Slicing a valley into transverse oscillators

(a) A particle in two dimensions has H = −∇² + V with V = x⁴/2 + (x² + 3)²y² (ħ²/2m = 1). E₀ is its lowest energy. Bound E₀ from below by solving for y at fixed x, and from above by a trial state.
(b) As in (a), with V = x⁴/2 + (2x² + 3)²y².
(c) As in (a), with V = x⁴/2 + (3x² + 3)²y².

Bounds are rounded outwards (lower ones down, upper ones up). Gaps and percentages come from the rounded numbers as printed.

(a) At fixed x the y oscillator has energy at least x² + 3. So E₀ is at least the lowest level of a particle on the line, for which now V = x⁴/2 + x² + 3. Its ground state is even, so work on x > 0. For real W(x), integrating ‖ψ′ + Wψ‖² by parts gives H = A†A + U, with A = d/dx + W and U = V + W′ − W² (W(0) = 0 leaves no boundary term). As A†A ≥ 0, E₀ ≥ inf U, and a number lies under U if the difference can be written with no negative term.

With W = ax, U = x⁴/2 + (1 − a²)x² + a + 3, and inf U is largest near a = 1.19. For W = 5x/4,
  W′ = 5/4 and W² = 25x²/16
  U = x⁴/2 − 9x²/16 + 17/4
  U − 2095/512 = x⁴/2 − 9x²/16 + 81/512 = (1/2)(x² − 9/16)² ≥ 0
so E₀ ≥ 2095/512 > 4.091.

With W = bx² + ax, U = (1/2 − b²)x⁴ − 2abx³ + (1 − a²)x² + 2bx + a + 3, and inf U is largest near a = 1.18 and b = 0.164. For W = 7x²/40 + 47x/40,
  W′ = 7x/20 + 47/40 and W² = 49x⁴/1600 + 329x³/800 + 2209x²/1600
  U = 751x⁴/1600 − 329x³/800 − 609x²/1600 + 7x/20 + 167/40
  U − 167/40 = x(x − 1)²(751x/1600 + 8/55) + (1681/4400)x(x − 30/41)² ≥ 0
so E₀ ≥ 167/40 = 4.175.

Upper bound, in the plane. Under ψ², let x and y be independent Gaussians with variances α and β, and means 0. The Gaussian has ⟨H⟩ = 1/(4α) + 1/(4β) + 3α²/2 + β(3α² + 6α + 9), and α = 1/3 and β = 7/48 give E₀ ≤ 3/4 + 12/7 + 1/6 + 119/72 = 2159/504 < 4.284.

So 4.175 ≤ E₀ ≤ 4.284, a gap of 2.6% of the zero-point energy. Numerically (uncertified) E₀ ≈ 4.2506. On the same scale the lower bounds 4.091 and 4.175 miss it by 3.8% and 1.8%, and the upper by 0.79%. The problem on the line has its level near 4.2419, so slicing causes 12% of the best lower bound's miss.

(b) At fixed x the y oscillator has energy at least 2x² + 3. So E₀ is at least the lowest level of a particle on the line, for which now V = x⁴/2 + 2x² + 3.

With W = ax, U = x⁴/2 + (2 − a²)x² + a + 3, and inf U is largest near a = 1.53. For W = 3x/2,
  W′ = 3/2 and W² = 9x²/4
  U = x⁴/2 − x²/4 + 9/2
  U − 143/32 = x⁴/2 − x²/4 + 1/32 = (1/2)(x² − 1/4)² ≥ 0
so E₀ ≥ 143/32 > 4.468.

With W = bx² + ax, U = (1/2 − b²)x⁴ − 2abx³ + (2 − a²)x² + 2bx + a + 3, and inf U is largest near a = 1.52 and b = 0.121. For W = x²/8 + 38x/25,
  W′ = x/4 + 38/25 and W² = x⁴/64 + 19x³/50 + 1444x²/625
  U = 31x⁴/64 − 19x³/50 − 194x²/625 + x/4 + 113/25
  U − 113/25 = 31x⁴/64 − 19x³/50 − 194x²/625 + x/4 = x(x − 4/5)²(31x/64 + 25/64) + 7x³/1600 + 23x²/5000 ≥ 0
so E₀ ≥ 113/25 = 4.52.

Upper bound, in the plane. The Gaussian has ⟨H⟩ = 1/(4α) + 1/(4β) + 3α²/2 + β(12α² + 12α + 9), and α = 1/4 and β = 3/20 give E₀ ≤ 1 + 5/3 + 3/32 + 153/80 = 2243/480 < 4.673.

So 4.520 ≤ E₀ ≤ 4.673, a gap of 3.3% of the zero-point energy. Numerically (uncertified) E₀ ≈ 4.5881. On the same scale the lower bounds 4.468 and 4.520 miss it by 2.6% and 1.5%, and the upper by 1.9%. The problem on the line has its level near 4.5652, so slicing causes 34% of the best lower bound's miss.

(c) At fixed x the y oscillator has energy at least 3x² + 3. So E₀ is at least the lowest level of a particle on the line, for which now V = x⁴/2 + 3x² + 3.

With W = ax, U = x⁴/2 + (3 − a²)x² + a + 3, and inf U is largest near a = 1.81. For W = 9x/5,
  W′ = 9/5 and W² = 81x²/25
  U = x⁴/2 − 6x²/25 + 24/5
  U − 2982/625 = x⁴/2 − 6x²/25 + 18/625 = (1/2)(x² − 6/25)² ≥ 0
so E₀ ≥ 2982/625 > 4.771.

With W = bx² + ax, U = (1/2 − b²)x⁴ − 2abx³ + (3 − a²)x² + 2bx + a + 3, and inf U is largest near a = 1.81 and b = 0.0971. For W = x²/10 + 9x/5,
  W′ = x/5 + 9/5 and W² = x⁴/100 + 9x³/25 + 81x²/25
  U = 49x⁴/100 − 9x³/25 − 6x²/25 + x/5 + 24/5
  U − 24/5 = 49x⁴/100 − 9x³/25 − 6x²/25 + x/5 = x(x − 2/3)²(49x/100 + 1271/5100) + (3/68)x(x − 64/45)² ≥ 0
so E₀ ≥ 24/5 = 4.8.

Upper bound, in the plane. The Gaussian has ⟨H⟩ = 1/(4α) + 1/(4β) + 3α²/2 + β(27α² + 18α + 9), and α = 1/4 and β = 1/8 give E₀ ≤ 1 + 2 + 3/32 + 243/128 = 639/128 < 4.993.

So 4.800 ≤ E₀ ≤ 4.993, a gap of 4.0% of the zero-point energy. Numerically (uncertified) E₀ ≈ 4.8791. On the same scale the lower bounds 4.771 and 4.800 miss it by 2.2% and 1.6%, and the upper by 2.3%. The problem on the line has its level near 4.8413, so slicing causes 48% of the best lower bound's miss.